Which operators carry a lower bound: 6 electrons in 5 orbitals of NiH(NH₃)⁺

NiH(NH₃)⁺, linear at the metal. Its heavy atoms lie along y. Bond lengths in Å: Ni–H2 1.52. We keep 6 electrons in 5 localized RHF/def2-SVP orbitals, and freeze the other 32. Filled in the mean field: 1 = d(Ni), 2 = dxz(Ni), 3 = σ(Ni–H2). Empty: 4 = sd(Ni), 5 = σ*(Ni–H2).

Let a_p and b_p remove an up and a down electron from orbital p, and E_pq = a_p†a_q + b_p†b_q. Then H = Σ h_pq E_pq + ½ Σ (pq|rs) (E_pq E_rs − δ_qr E_ps) is defined by these rounded integrals, with h_pq = h_qp and (pq|rs) = (qp|rs) = (rs|pq). Any others are set to zero. That can drop small repulsion integrals, apart from their mean field, which we add to h. With that and the rounding, this H is only a model of the active space. Energies are in millihartree.
h11 = −4539, h22 = −4539, h33 = −2772, h44 = −3559, h55 = −2649, h34 = 438, h35 = −337, h45 = 983
(11|11) = 1008, (11|22) = 966, (11|33) = 398, (11|44) = 701, (11|55) = 526, (22|22) = 1008, (22|33) = 398, (22|44) = 701, (22|55) = 526, (33|33) = 554, (33|44) = 362, (33|55) = 398, (44|44) = 590, (44|55) = 448, (55|55) = 415
(12|12) = 21, (13|13) = 4, (14|14) = 31, (15|15) = 17, (23|23) = 4, (24|24) = 31, (25|25) = 17, (34|34) = 26, (35|35) = 88, (45|45) = 109
(11|34) = −102, (11|35) = 110, (11|45) = −240, (22|34) = −102, (22|35) = 110, (22|45) = −240, (33|34) = −39, (33|35) = −88, (33|45) = −54, (44|34) = −78, (44|35) = 81, (44|45) = −179, (55|34) = −57, (55|45) = −110
(13|14) = −5, (13|15) = 7, (14|15) = −16, (23|24) = −5, (23|25) = 7, (24|25) = −16, (34|35) = −11, (34|45) = 48, (35|45) = −45

E₀ is the lowest energy of this finite-basis H for 6 electrons with total spin 0. ⟨H⟩ is linear in the moments γ_pq = ⟨E_pq⟩ and Γ(pq|rs) = ⟨E_pq E_rs⟩ − δ_qr γ_ps, the spin-free one- and two-electron reduced density matrices (RDMs). As H is real, we can take the state to be real, with γ_pq = γ_qp and Γ(pq|rs) = Γ(rs|pq) = Γ(qp|sr). Minimizing ⟨H⟩ over all values of the moments that meet a chosen set of necessary conditions is a semidefinite program, and gives a lower bound (the variational 2-RDM method, or bootstrap).

Our operators are the excitations E_pq, the triplet excitations M_pq = √6 b_p†a_q, the singlet pairs S_pq = b_q a_p + b_p a_q, the triplet pairs T_pq = √6 a_q a_p, the hole pairs S† and T†, and c_p = √2 a_p and c†. The square roots only clear fractions. Averaging a state over all directions of its spin leaves γ and Γ unchanged, so we always do so, for trial states too. Then γ and Γ determine the averages of our operators' products. Normal ordering gives
⟨E_pq†E_rs⟩ = δ_pr γ_qs + Γ(qp|rs)
⟨M_pq†M_rs⟩ = 3δ_pr γ_qs − Γ(qp|rs) − 2Γ(qs|rp)
⟨S_pq†S_rs⟩ = Γ(pr|qs) + Γ(ps|qr)
⟨T_pq†T_rs⟩ = Γ(pr|qs) − Γ(ps|qr)
For holes, add 2δ_pq w_rs + 2δ_rs w_pq − δ_ps w_rq − δ_rq w_ps to each Γ(pq|rs), where w = δ − γ.

The N-representability conditions that we impose are:
- Sum rules, two for the number of electrons and one for the total spin: R = Σ γ_pp − 6, R_pq = Σ_r Γ(pq|rr) − 5γ_pq and V_pq = Σ_r Γ(pr|rq) + γ_pq are zero.
- Box bounds: 0 ≤ γ_pp ≤ 2, 0 ≤ Γ(pp|qq) ≤ 4, and any other γ is within ±1 and Γ within ±2.
- ⟨A†A⟩ ≥ 0 for each single operator A above.
- The square O†O has ⟨O†O⟩ ≥ 0 for every real combination O of the operators in a chosen basis, so that their moment matrix ⟨A†B⟩ is positive semidefinite. It has a block for each type of operator, and the constant 1 counts as type E. Complete blocks give the P (S, T), Q (S†, T†) and G (E, M) conditions.

This H is small enough to diagonalize, so we do that first. To make a trial state, we take the main kets of the exact lowest state, and optimize and round their amplitudes. This trial state, which we don't normalize, gives an upper bound. In its kets, pq creates the singlet pair a_p†b_q† + a_q†b_p†, and pp creates a_p†b_p†.
ψ = 50|11 22 33⟩ − 12|11 33 44⟩ − 12|22 33 44⟩ + 5|11 33 45⟩ + 5|22 33 45⟩ − 4|11 22 55⟩ − 2|11 33 55⟩ − 2|22 33 55⟩ − |11 22 44⟩ − |11 35 44⟩ + |11 44 55⟩ − |22 35 44⟩ + |22 44 55⟩
Its energy is U ≈ −14169.659, and its correlation energy, counted from its first ket, is 30. The orbitals hold 1.86, 1.86, 1.99, 0.24 and 0.05 electrons. By the gap we mean U minus the lower bound, and by a gain or loss a rise or fall of the lower bound. We also use E₀ to judge our progress and decide when to stop.

We start with all 111 operators in the basis. The bound is then −14174.89, and the gap is 5.23. Adding the T1 and T2 conditions as well, ⟨O†O + OO†⟩ ≥ 0 for every cubic O, would leave 0.802. The question is which of our operators the bound needs, if we let the gap grow to a limit of about 22. Choices are made before rounding, and ties or very near ties are broken arbitrarily. Gains, losses and computed bounds follow from the rounded gaps, so a very small gain or loss shows as zero. Moments, matrix entries, weights and other diagnostics are each rounded from unrounded values, so they can disagree in the last digits, or show as zero when small. Numbers are computed in floating point unless they are called proved. Proved bounds are rounded outwards, and the windows between them come from the printed numbers, as do percentages. By the minimizer we mean the optimal moments, taken near their analytic centre if they aren't unique.

Leaving aside the smallest blocks:
block | operators | gap without it | gap with no other block
E | 26 | 216.8 | 105.3
M | 25 | 6.31 | 1032
S | 15 | 7.35 | 1768
S† | 15 | 31.1 | 1769
T | 10 | 5.23 | 4554
T† | 10 | 5.23 | 4517

The dual solution is a certificate: it writes ⟨H⟩ as the bound plus nonnegative terms, such as weighted squares. A term's slack is its value in ψ, so the slacks add up to the gap and show where the bound, or ψ, falls short. In a tight certificate, an operator's square can therefore have a large weight only if the operator nearly annihilates ψ. A certificate's split into squares isn't unique, so squares that we quote in different places can come from different splits.

These are some of the certificate's main squares:
weight | operator | slack
163 | E11 + E22 + 0.83 E35 − 4.04 + … | 1.9
102 | S33† − 0.29 S35† + 0.19 S34† + 0.1 S55† + … | 0.8
90 | S35 + 0.44 S45 + 0.35 S34 + 0.11 S44 + … | 0.4
30 | S55 + 0.19 S44 + 0.12 S34 + 0.12 S33 + … | 0.5
25 | E45 + 0.59 E34 + 0.33 E44 + 0.3 E35 + … | 0.5
24 | S11† + 0.3 S44† − 0.26 S45† + 0.21 S22† + … | 0.1
23 | S22† + 0.25 S44† − 0.21 S45† + 0.08 S35† + … | 0.1
To see why S33† and S55† go together, note that S33†|11 22 55⟩ = S55†|11 22 33⟩. These kets have amplitudes −4 and 50 in ψ, so they cancel in S33† + 0.08 S55†. Its square averages to 0.0014 in ψ, against 0.026 for S33† alone.
The operator S35 + 0.4 S34 takes an electron from the combination of orbitals φ5 + 0.4φ4 (where φ_p is orbital p), which holds only 0.013 electrons. So its square averages to only 0.0030 in ψ, against 0.042 for S35 alone.
Note that S55|11 22 55⟩ = S33|11 22 33⟩. These kets have amplitudes −4 and 50 in ψ, so they cancel in S55 + 0.08 S33. Its square averages to 0.012 in ψ, against 0.036 for S55 alone.

Losses from leaving out sum rules instead: the R_pp → 0.00; the other R_pq → 0.00; the spin rules → 52.1; all but R → 52.3.

We first remove the whole of blocks T, c and c†, which leaves a gap of 5.23. We then try removing each operator in turn, and drop E12, E21, E33, M11, M12, M13, M14, M15, M21, M22, M23, M24, M25, M31, M32, M41, M42, M51, M52, S12, S13, S14, S15, S23, S24, S25, S12†, S13†, S14†, S15†, S23†, S24†, S25†, T12†, T34†, T35† and T45†, which add little. That leaves a gap of 5.23. From here we remove one operator at a time. Removing an operator is like adding an infinite ε to its diagonal entry in the moment matrix. As ε grows, the bound falls at the rate Z, the operator's diagonal entry in the certificate's Gram matrix. But Z shrinks as other operators take over, at first over the range r = −Z/(dZ/dε). So Zr is a rough guide to the loss. It is usually too low, and far too low if the others can't take over fully. One extra solve gives Z and r for every operator, from the interior-point solver's Hessian on the central path at a barrier weight of gap/200. The first time, we try every removal by solving again. After that we try the four with the least Zr, five at random, and those that lost least when last tried. We take the one that loses least, and the tables show it with a random sample of the others that we tried.

Next we remove these, with the gap after each: T13† → 5.26; T23† → 5.26; E14 → 5.29; E24 → 5.29; E23 → 5.31; E13 → 5.31; E25 → 5.31; E31 → 5.31; E15 → 5.31; E32 → 5.31; E41 → 5.31; E42 → 5.31; E51 → 5.31; E52 → 5.31.

With 40 operators left, the gap is 5.31. We try 10 removals, and show 8.
operator | Z | r | Zr | loss
E43 | 0.14 | 0.81 | 0.11 | 0.06
E44 | 67 | 0.055 | 3.7 | 34.4
M43 | 0.026 | 1.9 | 0.049 | 0.11
M53 | 0.14 | 1.5 | 0.21 | 0.38
M54 | 1.1 | 0.15 | 0.17 | 0.32
S44 | 1.9 | 0.12 | 0.23 | 0.25
S22† | 23 | 1.6 | 37 | 19.58
T15† | 3.4 | 0.23 | 0.78 | 0.29
We remove E43, which moves an electron from σ(Ni–H2) to sd(Ni).

With 39 operators left, the gap is 5.37. We try 13 removals, and show 7.
operator | Z | r | Zr | loss
E22 | 160 | 0.074 | 12 | 231.5
E45 | 82 | 0.035 | 2.9 | 57.7
M43 | 0.047 | 2.0 | 0.094 | 0.24
S45† | 3.4 | 1.5 | 5.1 | 7.02
T14† | 31 | 0.033 | 1.0 | 0.32
T24† | 31 | 0.033 | 1.0 | 0.32
T25† | 3.4 | 0.24 | 0.82 | 0.32
We remove M43, which moves an electron from σ(Ni–H2) to sd(Ni) and flips its spin.
The new minimizer has γ33 = 1.959 (1.986 in ψ) and Γ(33|35) = 0.06 (0.02 in ψ; coefficient −176 in ⟨H⟩, counting every term with this moment). For A = M33, B = M35, C = M44 and D = M43,
⟨A†A⟩ = 3γ33 − 3Γ(33|33) = 0.0233
⟨A†B⟩ = 3γ35 − 3Γ(33|35) = −0.0268, ⟨B†B⟩ = 3γ55 − 2Γ(33|55) − Γ(35|53) = 0.092
⟨A†C⟩ = −Γ(33|44) − 2Γ(34|43) = 0.0016, ⟨B†C⟩ = −2Γ(34|45) − Γ(35|44) = 0.041, ⟨C†C⟩ = 3γ44 − 3Γ(44|44) = 0.146
⟨A†D⟩ = −3Γ(33|34) = 0.287, ⟨B†D⟩ = −3Γ(34|35) = −0.111, ⟨C†D⟩ = 3γ34 − 3Γ(34|44) = −0.264, ⟨D†D⟩ = 3γ33 − 2Γ(33|44) − Γ(34|43) = 5.10
So O = A + 0.3B − 0.2C − 0.06D has ⟨O†O⟩ = −0.0026, against 0.030 in ψ.

Next we remove S44, which leaves a gap of 5.80.

With 37 operators left, the gap is 5.80. We try 11 removals, and show 8.
operator | Z | r | Zr | loss
E35 | 96 | 0.051 | 4.9 | 29.0
E53 | 1.4 | 1.1 | 1.5 | 2.78
M33 | 3.8 | 0.072 | 0.27 | 0.64
M53 | 0.11 | 1.9 | 0.21 | 0.35
M54 | 0.67 | 0.16 | 0.11 | 0.24
S34 | 7.5 | 0.16 | 1.2 | 0.74
T14† | 30 | 0.040 | 1.2 | 0.23
T24† | 30 | 0.040 | 1.2 | 0.23
We remove T14†, which puts a triplet pair into d(Ni) and sd(Ni). That makes the constant matter more: its loss rises from 171.3 to 367.
The new minimizer has γ44 = 0.29 (0.24 in ψ) and Γ(14|51) = −0.08 (0.05 in ψ; coefficient −32 in ⟨H⟩). For A = T14† and B = T15†,
⟨A†A⟩ = 6 − 3γ11 − 3γ44 + Γ(11|44) − Γ(14|41) = 0.03
⟨A†B⟩ = −3γ45 + Γ(11|45) − Γ(14|51) = 0.28, ⟨B†B⟩ = 6 − 3γ11 − 3γ55 + Γ(11|55) − Γ(15|51) = 0.39
So O = A − 0.5B has ⟨O†O⟩ = −0.15, against 0.003 in ψ.

Next we remove these, with the gap after each: T15† → 6.03; T24† → 6.03; T25† → 6.03.

With 33 operators left, the gap is 6.03. We try 9 removals, and show 7.
operator | Z | r | Zr | loss
1 | 2775 | 0.013 | 36 | 367
E11 | 170 | 0.23 | 39 | 569
M34 | 1.6 | 0.29 | 0.46 | 1.62
M53 | 0.17 | 2.0 | 0.34 | 0.52
S45 | 7.8 | 0.059 | 0.46 | 0.61
S55 | 35 | 0.067 | 2.3 | 3.05
S34† | 2.9 | 0.039 | 0.11 | 2.44
We remove M53, which moves an electron from σ(Ni–H2) to σ*(Ni–H2) and flips its spin. That makes S33 matter more: its loss rises from 1.63 to 2.25.
The new minimizer has Γ(34|45) = −0.08 (−0.02 in ψ; coefficient 96 in ⟨H⟩) and Γ(35|35) = −0.22 (−0.15 in ψ; coefficient 88 in ⟨H⟩). For A = M35, B = M44 and C = M53,
⟨A†A⟩ = 3γ55 − 2Γ(33|55) − Γ(35|53) = 0.092
⟨A†B⟩ = −2Γ(34|45) − Γ(35|44) = 0.097, ⟨B†B⟩ = 3γ44 − 3Γ(44|44) = 0.18
⟨A†C⟩ = −3Γ(35|35) = 0.67, ⟨B†C⟩ = −2Γ(34|45) − Γ(35|44) = 0.10, ⟨C†C⟩ = 3γ33 − 2Γ(33|55) − Γ(35|53) = 5.74
So O = A − 0.4B − 0.1C has ⟨O†O⟩ = −0.025, against 0.020 in ψ.

Next we remove S45, which leaves a gap of 7.01.

With 31 operators left, the gap is 7.01. We try 11 removals, and show 8.
operator | Z | r | Zr | loss
E45 | 115 | 0.14 | 16 | 95.2
E55 | 3.6 | 0.11 | 0.40 | 0.94
S11 | 0.11 | 5.5 | 0.61 | 1.14
S34 | 8.4 | 0.21 | 1.8 | 0.90
S11† | 25 | 4.2 | 105 | 158.3
S22† | 25 | 4.2 | 105 | 158.3
S34† | 1.8 | 0.051 | 0.092 | 3.73
S44† | 4.5 | 55 | 248 | 162.9
We remove S34, which takes a singlet pair from σ(Ni–H2) and sd(Ni).
The new minimizer has Γ(33|55) = 0.038 (0.08 in ψ), Γ(34|53) = 0.063 (0.096 in ψ; coefficient −22 in ⟨H⟩), Γ(33|44) = 0.59, Γ(33|45) = −0.179, Γ(34|43) = −0.29 and Γ(35|53) = −0.012. For O = S35 + 0.4 S34,
⟨O†O⟩ = [Γ(33|55) + Γ(35|53)] + 0.16[Γ(33|44) + Γ(34|43)] + 0.8[Γ(33|45) + Γ(34|53)] = 0.0260 + 0.0480 − 0.0928 = −0.0188, against 0.0030 in ψ.

Next we remove S35, which leaves a gap of 7.94.

With 29 operators left, the gap is 7.94. We try 9 removals, and show 7.
operator | Z | r | Zr | loss
E11 | 180 | 0.32 | 58 | 647
E34 | 39 | 0.36 | 14 | 17.16
E55 | 1.9 | 0.088 | 0.17 | 0.44
M45 | 10 | 0.15 | 1.5 | 1.26
S11 | 0.11 | 4.6 | 0.51 | 0.99
S11† | 25 | 4.5 | 113 | 205.0
S45† | 4.5 | 36 | 162 | 127.1
We remove E55, which counts the electrons in σ*(Ni–H2).

With 28 operators left, the gap is 8.38. We try 12 removals, and show 6.
operator | Z | r | Zr | loss
E22 | 167 | 1.0 | 167 | 696
E54 | 30 | 1.1 | 33 | 42.9
M34 | 2.7 | 0.42 | 1.1 | 3.94
M45 | 12 | 0.25 | 3.0 | 2.06
S11 | 0.11 | 3.9 | 0.43 | 0.85
S34† | 7.8 | 0.048 | 0.37 | 41.3
We remove S11, which takes a singlet pair from d(Ni).
The new minimizer has Γ(15|15) = −0.23 (−0.07 in ψ; coefficient 17 in ⟨H⟩), Γ(35|35) = −0.24 (−0.15 in ψ; coefficient 88 in ⟨H⟩), Γ(11|11) = 1.74, Γ(13|13) = 0.07, Γ(33|33) = 1.90 and Γ(55|55) = 0.034. For O = S55 + 0.1 S11 + 0.1 S33,
⟨O†O⟩ = 2Γ(55|55) + 0.02Γ(11|11) + 0.02Γ(33|33) + 0.4Γ(15|15) + 0.4Γ(35|35) + 0.04Γ(13|13) = 0.068 + 0.035 + 0.038 − 0.092 − 0.096 + 0.003 = −0.044, against 0.024 in ψ.

Next we remove S22, which leaves a gap of 9.89.

With 26 operators left, the gap is 9.89. We try 9 removals, and show 7.
operator | Z | r | Zr | loss
E45 | 122 | 0.44 | 54 | 99.0
M33 | 4.5 | 0.16 | 0.72 | 1.86
M34 | 2.9 | 0.36 | 1.0 | 3.96
M35 | 11 | 0.30 | 3.3 | 6.92
M45 | 13 | 0.23 | 3.0 | 2.02
S33 | 0.45 | 1.6 | 0.72 | 2.04
S34† | 5.5 | 0.037 | 0.20 | 41.1
We remove M33, which flips the spin in σ(Ni–H2).
The new minimizer has Γ(34|53) = 0.012 (0.10 in ψ; coefficient −22 in ⟨H⟩), γ33 = 1.901 (1.99 in ψ), Γ(44|55) = 0.092 (0.04 in ψ), γ55 = 0.062, Γ(33|33) = 1.870, Γ(33|45) = −0.160 and Γ(45|54) = −0.02. For O = M45 − 0.8 M33,
⟨O†O⟩ = [3γ55 − 2Γ(44|55) − Γ(45|54)] + 0.64[3γ33 − 3Γ(33|33)] + 1.6[Γ(33|45) + 2Γ(34|53)] = 0.022 + 0.060 − 0.218 = −0.136, against 0.052 in ψ.

Next we remove these, with the gap after each: S33 → 12.94; S55 → 12.94.

With 23 operators left, the gap is 12.94. We try 9 removals, and show 8.
operator | Z | r | Zr | loss
1 | 2823 | 0.050 | 141 | 707
M34 | 3.1 | 0.37 | 1.1 | 3.02
M44 | 4.6 | 1.2 | 5.5 | 3.71
M45 | 18 | 0.29 | 5.2 | 2.60
M54 | 1.2 | 0.91 | 1.1 | 1.50
M55 | 17 | 0.20 | 3.4 | 8.83
S33† | 86 | 1.3 | 112 | 103.2
S34† | 8.3 | 0.11 | 0.91 | 42.3
We remove M54, which moves an electron from sd(Ni) to σ*(Ni–H2) and flips its spin.
The new minimizer has Γ(45|55) = 0.023 (−0.01 in ψ; coefficient −220 in ⟨H⟩), γ44 = 0.39, γ45 = −0.113, γ55 = 0.063, Γ(44|55) = 0.06, Γ(45|45) = 0.054, Γ(45|54) = 0.02 and Γ(55|55) = 0.027. For O = M55 + 0.8 M45 + 0.5 M54,
⟨O†O⟩ = [3γ55 − 3Γ(55|55)] + 0.64[3γ55 − 2Γ(44|55) − Γ(45|54)] + 0.25[3γ44 − 2Γ(44|55) − Γ(45|54)] − 4.8Γ(45|55) + [3γ45 − 3Γ(45|55)] − 2.4Γ(45|45) = 0.11 + 0.03 + 0.26 − 0.11 − 0.41 − 0.13 = −0.25, against 0.022 in ψ.

With 22 operators left, the gap is 14.44. We try 11 removals, and show 8.
operator | Z | r | Zr | loss
E34 | 40 | 0.22 | 8.8 | 21.9
E53 | 3.2 | 1.8 | 5.8 | 10.54
E54 | 28 | 1.0 | 28 | 198.6
M34 | 3.4 | 0.19 | 0.65 | 2.05
M35 | 15 | 0.28 | 4.2 | 6.57
M44 | 5.8 | 1.3 | 7.5 | 4.13
M45 | 17 | 0.42 | 7.1 | 7.21
S44† | 4.9 | 39 | 191 | 165.3
We remove M34, which moves an electron from sd(Ni) to σ(Ni–H2) and flips its spin. That makes E34 matter more: its loss rises from 21.9 to 102.5.
The new minimizer has Γ(34|44) = −0.23 (0.01 in ψ; coefficient −156 in ⟨H⟩), Γ(33|44) = 0.82 (0.47 in ψ), Γ(44|44) = 0.38 (0.20 in ψ), γ44 = 0.46 and Γ(34|43) = −0.36. For O = M34 − 0.9 M44,
⟨O†O⟩ = [3γ44 − 2Γ(33|44) − Γ(34|43)] + 0.81[3γ44 − 3Γ(44|44)] + 5.4Γ(34|44) = 0.10 + 0.19 − 1.24 = −0.95, against 0.13 in ψ.

Next we remove M44, which leaves a gap of 19.13.

Every removal that we try now would take the gap past our limit, so we stop. A check of all the removals shows that the cheapest, of M35, would raise it to 22.46. We end with these 20 operators, for which the bound is −14188.79 and the gap is 19.13:
Block E: 1, E11, E22, E34, E35, E44, E45, E53, E54
Block M: M35, M45, M55
Block S†: S11†, S22†, S33†, S34†, S35†, S44†, S45†, S55†

Losses don't add. Two operators that can stand in for each other lose more together than the sum, and two that need each other lose less. We try a random 40 of the 125 pairs that share an orbital or a block. These are the three that lose most relative to the sum, the two that lose least, and two more at random:
A | B | without A | without B | without both
1 | E11 | 807 | 856 | 891
E35 | E53 | 74.2 | 12.0 | 425
E35 | S35† | 74.2 | 88.6 | 428
E44 | E54 | 173.0 | 228.4 | 301
E53 | S33† | 12.0 | 120.4 | 416
S33† | S34† | 120.4 | 40.4 | 175.7
S33† | S44† | 120.4 | 167.8 | 248.4

For comparison, a greedy search upwards from an empty basis picks these, with the gap after each: S33† and S35† → 4200; E35, E45, E54 and E55 → 2933; E11, E33, E34 and E43 → 1304; E22 → 778; E53 → 629; the constant → 486; S11†, S22† and S45† → 249.1; S44† → 133.9; S55† → 57.3; S34† → 16.81.

For a proof in whole numbers, we take the conditions that we chose, and leave out operators or split blocks wherever that loses little. We then search for whole numbers near their sum-of-squares certificate for 4⟨H⟩, by lattice reduction and simulated annealing, having found nothing good enough for 2⟨H⟩. Each Gram matrix Z below is given by its lower triangle. It is positive semidefinite, since in Gaussian elimination every pivot is positive, and so Σ Z_AB ⟨A†B⟩ ≥ 0.

1: 11333
E11: −2779 684
E22: −2779 679 684
E35: −1551 381 380 527
E45: 1707 −420 −419 −90 518
E44: −1697 416 416 280 −199 268
E34: 1111 −272 −272 18 200 −148 220
E54: 1316 −322 −323 −140 192 −195 158 163
E53: −275 67 68 82 −32 46 0 −25 14
Pivots: 11333, 2.6, 0.21, 314, 176, 0.43, 7.9, 1.5, 0.30

M45: 101
M35: 47 63
M55: 44 −8 39
Pivots: 101, 41, 0.12

S33†: 332
S35†: −186 116
S11†: 4 14 84
S22†: 4 14 21 84
S44†: 26 −4 31 31 21
S45†: −22 2 −32 −32 −20 21
S55†: 47 −22 17 17 13 −13 12
S34†: 0 2 −10 −10 −4 6 −4 9
Pivots: 332, 12, 62, 62, 0.84, 0.14, 0.03, 1.8

Single squares, with |O|² = O†O: 92|E25|² + 92|E15|² + 31|S24†|² + 31|S14†|² + 131|S12†|² + 281|T12†|²
Sum rules: −6823 R + 1047 R11 + 1047 R22 + 545 R33 − 272 R34 − 16 R35 + 894 R44 − 436 R45 + 1057 R55 + 117 V11 + 117 V22 − 101 V33 − 40 V34 + 56 V35 − 24 V44 − 128 V45 − 141 V55
Subtract the averages of all these from 4⟨H⟩. For example, these coefficients of 4⟨H⟩ split as follows:
γ35: −2696 = −3652 (E) + 820 (S†) + 136 (sum rules)
γ45: 7864 = 5684 (E) + 128 (S†) + 2052 (sum rules)
Γ(11|45): −1920 = −1484 (E) − 436 (sum rules)
Γ(12|21): 84 = −150 (single squares) + 234 (sum rules)
Γ(14|14): 124 = 124 (S†)
Γ(22|45): −1920 = −1484 (E) − 436 (sum rules)
Γ(24|24): 124 = 124 (S†)
Γ(33|45): −432 = 4 (S†) − 436 (sum rules)
Γ(35|35): 352 = 164 (E) + 188 (S†)
Γ(44|45): −1432 = −788 (E) − 80 (S†) − 564 (sum rules)
The remainder is −56767 + 22Γ(44|55) + 7Γ(55|55), which by the box bounds is at least −56767.
So E₀ ≥ −56767/4. The computed bound was −14188.79, so this shorter proof gives up 2.96.

With the trial state, we have proved −14191.75 ≤ E₀ ≤ −14169.65, a window of 22.10, or 74% of ψ's correlation energy. Our earlier diagonalization gave E₀ ≈ −14170.45, so the lower bound is off by 21.30 and the upper by 0.80.